Spectral gap of a quantum graph with seven vertices and 15 wires

The wires are AB, AE, AG, BC, BD, BF, CD, CF, CG, DE, DF, DG, EF, EG, FG of length 1. The Hamiltonian is −d²/dx², with ψ continuous and outgoing slopes that add up to zero at each vertex, so λ₁ = 0. Bound the gap λ₂. How far does it fall when a wire is cut at its midpoint?

Bounds are rounded outwards (lower ones down, upper ones up). Percentages and ratios come from the printed bounds.

No single cut disconnects the graph, so rearrangement compares it with a ring of the same length 15: λ₂ ≥ 4π²/225 ≥ 0.175.

From above, take ψ linear on each wire, with A = 9, B = −4, C = −7, D = −3, E = 7, F = −3, G = 3.

wire | ℓ | ∫ψ′² | ∫ψ | ∫ψ²
AB | 1 | 169 | 5/2 | 61/3
AE | 1 | 4 | 8 | 193/3
AG | 1 | 36 | 6 | 39
BC | 1 | 9 | −11/2 | 31
BD | 1 | 1 | −7/2 | 37/3
BF | 1 | 1 | −7/2 | 37/3
CD | 1 | 16 | −5 | 79/3
CF | 1 | 16 | −5 | 79/3
CG | 1 | 100 | −2 | 37/3
DE | 1 | 100 | 2 | 37/3
DF | 1 | 0 | −3 | 9
DG | 1 | 36 | 0 | 3
EF | 1 | 100 | 2 | 37/3
EG | 1 | 16 | 5 | 79/3
FG | 1 | 36 | 0 | 3
all | 15 | 640 | −2 | 931/3

With its mean removed, λ₂ ≤ 640/(931/3 − (−2)²/15) = 9600/4651 ≤ 2.065.

On all such functions, ∫ψ′² − 1.8∫ψ² has the diagonal (1.2, 1.6, 1.6, 2, 1.6, 2, 2) and the off-diagonals −1.3 for ℓ = 1. Of its pivots 1.20, 0.192, −7.22, 7.37, 1.61, 4.32, 2.94, one is negative, so these functions' gap exceeds 1.8. The rest of a general ψ vanishes at the vertices, adds its energy without a cross term, and costs at least π². By Cauchy–Schwarz, 1/λ₂ ≤ 1/1.8 + 1/π², so λ₂ ≥ 1.522. Dividing the wires into equal elements, the same two arguments give:

length | nodes | lower | upper | width/upper | time
1 | 7 | 1.70 | 2.07 | 18% | 1 ms
1/2 | 22 | 1.770 | 1.854 | 4.5% | 1 ms
1/4 | 52 | 1.782 | 1.803 | 1.2% | 2 ms
1/8 | 112 | 1.7853 | 1.7904 | 0.28% | 7 ms

On a wire of length ℓ, a solution of energy k² is fixed by its end values, which allows an exact count. The number of levels below k² is Σ⌊kℓ/π⌋ plus the number of negative Gaussian pivots of the vertex matrix with diagonal Σ cot kℓ and off-diagonals −1/sin kℓ.

Here every kℓ is below π, so only the pivots count.

k | pivots, A to G | count
1.3364 | 0.716, −0.520, 2.99, 2.89, 0.532, 1.82, 0.0084 | 1
1.3365 | 0.716, −0.521, 2.98, 2.89, 0.531, 1.81, −0.00028 | 2

The count alone gives 1.78596 ≤ λ₂ ≤ 1.78624, and its lower bound is 10 times the first one.

A cut only removes a constraint, so it cannot raise λ₂. The same count is repeated for each wire.

cut | trial ψ at its vertices | new λ₂ ≥ | new λ₂ ≤ | change of midpoint
AB | 9, −4 | 0.98772 | 0.98773 | −45%
CG | −7, 3 | 1.2469 | 1.2470 | −30%
DE | −3, 7 | 1.2513 | 1.2515 | −30%
EF | 7, −3 | 1.2513 | 1.2515 | −30%
AG | 9, 3 | 1.1956 | 1.1957 | −33%
DG | −3, 3 | 1.4645 | 1.4646 | −18%
FG | −3, 3 | 1.4645 | 1.4646 | −18%
CD | −7, −3 | 1.5262 | 1.5263 | −15%
CF | −7, −3 | 1.5262 | 1.5263 | −15%
EG | 7, 3 | 1.5307 | 1.5308 | −14%
BC | −4, −7 | 1.4021 | 1.4023 | −21%
AE | 9, 7 | 1.2424 | 1.2425 | −30%
BD | −4, −3 | 1.4294 | 1.4295 | −20%
BF | −4, −3 | 1.4294 | 1.4295 | −20%
DF | −3, −3 | 1.7862 | 1.7863 | unresolved

Among these, the largest fall is 45%, for AB.